Confining the equilibrium size of ³B₂ in two electrons on three charges 2/3 (isosceles triangle with apex angle 90°)

Two electrons move in the continuum around fixed point charges: X(1) and X(3) are each a distance R from X(2), at an angle of 90°. In atomic units Ĥ = h₁ + h₂ + 1/r₁₂ + C/R, with h = −∇²/2 − (2/3)/r_X(1) − (2/3)/r_X(2) − (2/3)/r_X(3). Here C/R is the centres' exact repulsion, so C is 2·(4/9)/1 + (4/9)/1.414 ≈ 1.203. The point group is C2v, with X(1) at (0, 0.71, −0.24)R, X(2) at (0, 0, 0.47)R and X(3) at (0, −0.71, −0.24)R. E(R) is the lowest level in ³B₂ (transforming like y). Where is its minimum, with the shape held fixed?

Bounds are rounded outwards (lower ones down, upper ones up), C is rounded down in the bound for small R, and each chord's constant term comes from its rounded slope. Gaps and percentages come from the printed numbers, and the gaps are rounded up.

At each size, h is replaced by certified lower bounds on its levels, and 1/r₁₂ by the smaller (Q r₁₂ Q)⁻¹ on a set Q of orbital pairs. That is Bazley's lower bound on E, and it also gives a ρ below the next level. A normalized ψ of K correlated Gaussians gives the upper bound λ, with residual r = (Ĥ − λ)ψ. For a shift c that makes Ĥ + c positive, (Ĥ − E)(Ĥ − ρ)/(Ĥ + c) ≥ 0. This weighted form of Temple's inequality puts E within the gap μ(ρ + c)/(ρ − λ) of λ, for a certified μ ≥ ⟨r|(Ĥ + c)⁻¹|r⟩, rounded up far enough to cover the rounding of λ. An uncertified scan with a small basis locates the well and guides the choice of sizes. At R = 2.93, where ρ = −0.417 and c = 1.78:

K | λ | weighted gap
8 | −0.5759 | 0.00750·1.363/0.1589 ≤ 0.0644
16 | −0.5787 | 0.00157·1.363/0.1617 ≤ 0.0133
32 | −0.57935 | 0.000291·1.363/0.16235 ≤ 0.00245
64 | −0.579452 | 3.59×10⁻⁵·1.363/0.162452 ≤ 0.000302
128 | −0.5794642 | 3.71×10⁻⁶·1.363/0.1624642 ≤ 0.0000312
256 | −0.57946545 | 5.44×10⁻⁷·1.363/0.16246545 ≤ 0.00000457

The well's lowest upper bound is U = −0.57946545, at R = 2.93. Other sizes, each with its own c, can do with fewer Gaussians where they lie well above that:

R | Bazley | ρ | K | λ | weighted gap | best lower bound L | seconds
1 | −0.2554 | −0.179 | 8 | −0.2469 | 0.0122·2.798/0.0679 ≤ 0.5028 | −0.2554 | 19
1.9 | −0.5418 | −0.398 | 16 | −0.5372 | 0.00205·1.719/0.1392 ≤ 0.0254 | −0.5418 | 19
2.55 | −0.5790 | −0.411 | 64 | −0.575729 | 3.62×10⁻⁵·1.448/0.164729 ≤ 0.000319 | −0.576048 | 21
2.79 | −0.5816 | −0.419 | 128 | −0.5790184 | 3.59×10⁻⁶·1.38/0.1600184 ≤ 0.0000310 | −0.5790494 | 25
2.88 | −0.5823 | −0.418 | 256 | −0.57940972 | 5.21×10⁻⁷·1.375/0.16140972 ≤ 0.00000444 | −0.57941416 | 73
2.91 | −0.5822 | −0.417 | 256 | −0.57945609 | 5.60×10⁻⁷·1.36/0.16245609 ≤ 0.00000469 | −0.57946078 | 77
2.93 | −0.5821 | −0.417 | 256 | −0.57946545 | 5.44×10⁻⁷·1.363/0.16246545 ≤ 0.00000457 | −0.57947002 | 76
2.95 | −0.5821 | −0.417 | 256 | −0.57945821 | 4.73×10⁻⁷·1.346/0.16245821 ≤ 0.00000392 | −0.57946213 | 71
2.98 | −0.5816 | −0.416 | 256 | −0.57941726 | 5.16×10⁻⁷·1.351/0.16341726 ≤ 0.00000427 | −0.57942153 | 73
3.07 | −0.5816 | −0.414 | 128 | −0.5790924 | 3.77×10⁻⁶·1.325/0.1650924 ≤ 0.0000303 | −0.5791227 | 29
3.35 | −0.5791 | −0.408 | 64 | −0.576513 | 2.89×10⁻⁵·1.283/0.168513 ≤ 0.000221 | −0.576734 | 19
4.3 | −0.5607 | −0.421 | 16 | −0.5582 | 0.00145·1.19/0.1372 ≤ 0.0126 | −0.5607 | 13
7.5 | −0.5035 | −0.473 | 8 | −0.4993 | 0.00632·1.117/0.0263 ≤ 0.2685 | −0.5035 | 13
16 | −0.4685 | −0.464 | 8 | −0.4673 | 0.000311·1.191/0.0033 ≤ 0.1123 | −0.4685 | 27
35 | −0.4553 | −0.453 | 8 | −0.45478 | 0.000304·1.243/0.00178 ≤ 0.21229 | −0.4553 | 24

Scaling lengths by R turns R²Ĥ into a kinetic energy plus R times a fixed potential, so R²E is concave and lies above its chords. Between sizes a and b, R²(E − U) is therefore at least its own chord less |U|(R − a)(b − R). Give each size with L > U the reach w = R√((L − U)/|U|), rounded down. By Cauchy–Schwarz, E stays above U between two sizes whose reaches add up to more than the step between them:

R | L − U | w | w + next w, against the step
1 | 0.32406545 | 0.747 | 1.231 > 0.9
1.9 | 0.03766545 | 0.484 | 0.679 > 0.65
2.55 | 0.00341745 | 0.195 | 0.2697 > 0.24
2.79 | 0.00041605 | 0.0747 | 0.1017 > 0.09
2.88 | 0.00005129 | 0.027 | 0.03526 > 0.03
2.91 | 0.00000467 | 0.00826 | —
2.93 | −0.00000457 | no reach | —
2.95 | 0.00000332 | 0.00706 | 0.03296 > 0.03
2.98 | 0.00004392 | 0.0259 | 0.1005 > 0.09
3.07 | 0.00034275 | 0.0746 | 0.3036 > 0.28
3.35 | 0.00273145 | 0.229 | 1.002 > 0.95
4.3 | 0.01876545 | 0.773 | 3.483 > 3.2
7.5 | 0.07596545 | 2.71 | 9.71 > 8.5
16 | 0.11096545 | 7 | 23.2 > 19
35 | 0.12416545 | 16.2 | —

For small R, uniting the centres and dropping the electrons' repulsion (1s 2s, charge 2) gives E ≥ −2.5 + 1.2031/R, which is at least −0.50 up to R = 0.6. Its reach there is 0.222, and 0.969 > 0.4 joins it to R = 1. For large R, the lowest level of h is above −0.2606 at R = 35 and never falls on stretching (Lieb and Simon), so from there on E ≥ −0.5212 > U. Over all R, then, E is lowest between R = 2.91 and 2.95 (±0.68%). The chords there, rounded down to R²E ≥ 4.95219816 − 3.38801718R and 4.99859005 − 3.40385059R, keep E above −0.5794730 and −0.5794734, so that minimum is in [−0.5794734, −0.57946545]. The minimum is between 0.13502100 and 0.1350290 below separated centres with one 1s electron on a charge 2/3 and one 1s electron on another charge 2/3 (−2/9 − 2/9 = −4/9), a depth known to ±0.0030%. Other ways of breaking up, or of changing shape, may lie lower. Bazley's bounds alone first exceed U at R = 2.55 and 3.35, going outwards.